How many s, p, d, f and g electrons does Pa³⁺ have?

The protactinium ion Pa³⁺ has 88 electrons and a fixed nucleus, with H = Σᵢ(−½∇ᵢ² − 91/rᵢ) + W (continuum, nonrelativistic, atomic units), where W sums 1/rᵢⱼ over 3828 pairs. Let n count the electrons with orbital angular momentum l. Bound ⟨n⟩ in an exact ground state, of energy E.

Bounds are rounded outwards (lower ones down, upper ones up). The gap and percentages come from the printed numbers.

The Hartree–Fock determinant [Rn] 5f² ³H gives E ≤ −25005. So for any number t, a lower bound L on H + tn gives, in the ground state, t⟨n⟩ ≥ L − E ≥ L + 25005. Smearing the 88 electrons to Gaussians of width s lowers their repulsion, and their difference from a screening charge (charges q shaped like exp(−r²/a²)) has a positive Coulomb energy. Dropping that square gives Onsager's inequality W ≥ Σᵢu(rᵢ) − D, with u(r) = maxₛ[Σq erf(r/√(a² + s²))/r − 1/(√(2π)s)] and D = ΣΣqq′/√(π(a² + a′²)). That leaves independent electrons, whose lowest levels we add up. At t = 0, (q, a) = (4, 0.024), (15.3, 0.088), (37.7, 0.27), (29.8, 0.88) gives D ≤ 9618.30 (the unrounded sum of self-energies near 266, 1061, 2100, 403 and cross terms near 757, 628, 153, 2292, 582, 1377). At a few radii, with one term for each Gaussian and the smeared electron's self-energy last, adding the terms as rounded:

r | best s | u(r) | screened charge 91 − ru
0.01 | 0.012 | 161 + 194 + 157 + 38 − 33 = 517 | 85.8
0.03 | 0.017 | 113 + 186 + 157 + 38 − 23 = 471 | 76.9
0.1 | 0.036 | 40.0 + 132.1 + 149.4 + 38.0 − 11.1 = 348.4 | 56.2
0.3 | 0.084 | 13.3 + 51.0 + 108.9 + 36.6 − 4.7 = 205.1 | 29.5
1 | 0.30 | 4.00 + 15.30 + 37.68 + 25.98 − 1.33 = 81.63 | 9.4
3 | 1.2 | 1.33 + 5.10 + 12.56 + 9.89 − 0.33 = 28.55 | 5.4

Lower bounds on the filled levels of −½∇² − 91/r + u are 1s² −3638.97, 2s² −635.16, 2p⁶ −615.98, 3s² −161.77, 3p⁶ −152.02, 3d¹⁰ −133.41, 4s² −42.15, 4p⁶ −37.59, 4d¹⁰ −28.99, 4f¹⁴ −17.01, 5s² −10.38, 5p⁶ −8.58, 5d¹⁰ −5.40, 6s² −2.66, 6p⁶ −2.16, 5f² −1.78, so E ≥ −15799.86 − 9618.30 ≥ −25419. That gap, 414 or 1.7% of the upper bound's size, gets divided by t, so t can't be small, while a large t distorts the atom.

The term tn shifts every level of one l by t, so t > 0 bounds the count from below and t < 0 from above. Each time the screening is refitted and the levels are refilled. An l that the determinant leaves empty is only lowered. The table has the best t tried from a round series, and, if that gives information, a smaller and a larger one.

l | t | L | count
s | 100 | −24717 | ≥ 2.8
s | 200 | −24189 | ≥ 4.0
s | 500 | −22989 | ≥ 4.0
s | −20 | −25886 | ≤ 44.1
s | −50 | −26993 | ≤ 39.8
s | −100 | −29509 | ≤ 45.1
p | 70 | −24302 | ≥ 10.0
p | 150 | −23342 | ≥ 11.0
p | 300 | −22349 | ≥ 8.8
p | −20 | −26214 | ≤ 60.5
p | −50 | −27744 | ≤ 54.8
p | −100 | −31004 | ≤ 60.0
d | 70 | −24347 | ≥ 9.4
d | 150 | −23549 | ≥ 9.7
d | 300 | −23421 | ≥ 5.2
d | −20 | −26280 | ≤ 63.8
d | −50 | −27954 | ≤ 59.0
d | −100 | −31283 | ≤ 62.8
f | 3000 | −25079 | ≥ −0.1 (no information)
f | −20 | −26123 | ≤ 55.9
f | −50 | −27486 | ≤ 49.7
f | −100 | −30405 | ≤ 54.0
g | −15 | −25641 | ≤ 42.4
g | −30 | −26077 | ≤ 35.8
g | −70 | −27860 | ≤ 40.8

With the s levels raised by 200, (q, a) = (3.5, 0.023), (14.3, 0.082), (35, 0.26), (33.8, 0.83) gives D ≤ 9249.78 and, per electron, the lower bounds 1s² −3451.89, 2p⁶ −626.03, 2s² −444.71, 3p⁶ −159.26, 3d¹⁰ −141.08, 4p⁶ −41.18, 4d¹⁰ −32.66, 4f¹⁴ −20.95, 5p⁶ −9.53, 5d¹⁰ −6.20, 6p⁶ −2.35, 5f¹⁰ −2.25, so H + tn ≥ −14938.50 − 9249.78 ≥ −24189. Compared with t = 0, the filling has 8 more in 5f, with 2 fewer in 3s, 2 fewer in 4s, 2 fewer in 5s and 2 fewer in 6s. Hence the s count is ≥ (−24189 + 25005)/200 ≥ 4.0.

With the p levels lowered by 50, (q, a) = (4.6, 0.026), (19.2, 0.1), (30.8, 0.33), (28.6, 2.2) gives D ≤ 7268.75 and, per electron, the lower bounds 1s² −3679.80, 2p⁶ −706.33, 2s² −675.65, 3p⁶ −241.50, 3s² −201.12, 3d¹⁰ −173.30, 4p⁶ −119.80, 5p⁶ −80.43, 4s² −74.25, 6p⁶ −64.62, 4d¹⁰ −61.60, 7p⁶ −57.08, 8p⁶ −53.47, 9p⁶ −51.90, 10p⁶ −51.23, 4f⁶ −50.94, so H + tn ≥ −20474.44 − 7268.75 ≥ −27744. Compared with t = 0, the filling has 6 more in 7p, 6 more in 8p, 6 more in 9p and 6 more in 10p, with 8 fewer in 4f, 2 fewer in 5s, 10 fewer in 5d, 2 fewer in 5f and 2 fewer in 6s. Hence the p count is ≤ (−27744 + 25005)/(−50) ≤ 54.8.

With the d levels lowered by 50, (q, a) = (4.6, 0.026), (19.2, 0.099), (29.9, 0.33), (30.9, 1.6) gives D ≤ 7607.69 and, per electron, the lower bounds 1s² −3673.70, 2s² −670.29, 2p⁶ −650.80, 3d¹⁰ −218.58, 3s² −196.51, 3p⁶ −186.86, 4d¹⁰ −106.87, 5d¹⁰ −71.83, 4s² −69.51, 4p⁶ −65.05, 6d¹⁰ −58.59, 7d¹⁰ −53.29, 8d¹⁰ −51.59, 9d² −51.00, so H + tn ≥ −20345.78 − 7607.69 ≥ −27954. Compared with t = 0, the filling has 10 more in 6d, 10 more in 7d, 10 more in 8d and 2 more in 9d, with 14 fewer in 4f, 2 fewer in 5s, 6 fewer in 5p, 2 fewer in 5f, 2 fewer in 6s and 6 fewer in 6p. Hence the d count is ≤ (−27954 + 25005)/(−50) ≤ 59.0.

Taking the best rows, and that each count lies between 0 and 88:

l | determinant | certified
s | 2 + 2 + 2 + 2 + 2 + 2 | 4.0 to 39.8
p | 6 + 6 + 6 + 6 + 6 | 11.0 to 54.8
d | 10 + 10 + 10 | 9.7 to 59.0
f | 14 + 2 | 0.0 to 49.7
g | 0 | 0.0 to 35.8

The lower bounds account for 24.7 of the 88 electrons, or 28%. The table shows a positive mean count for s, p and d, and leaves that open for f and g.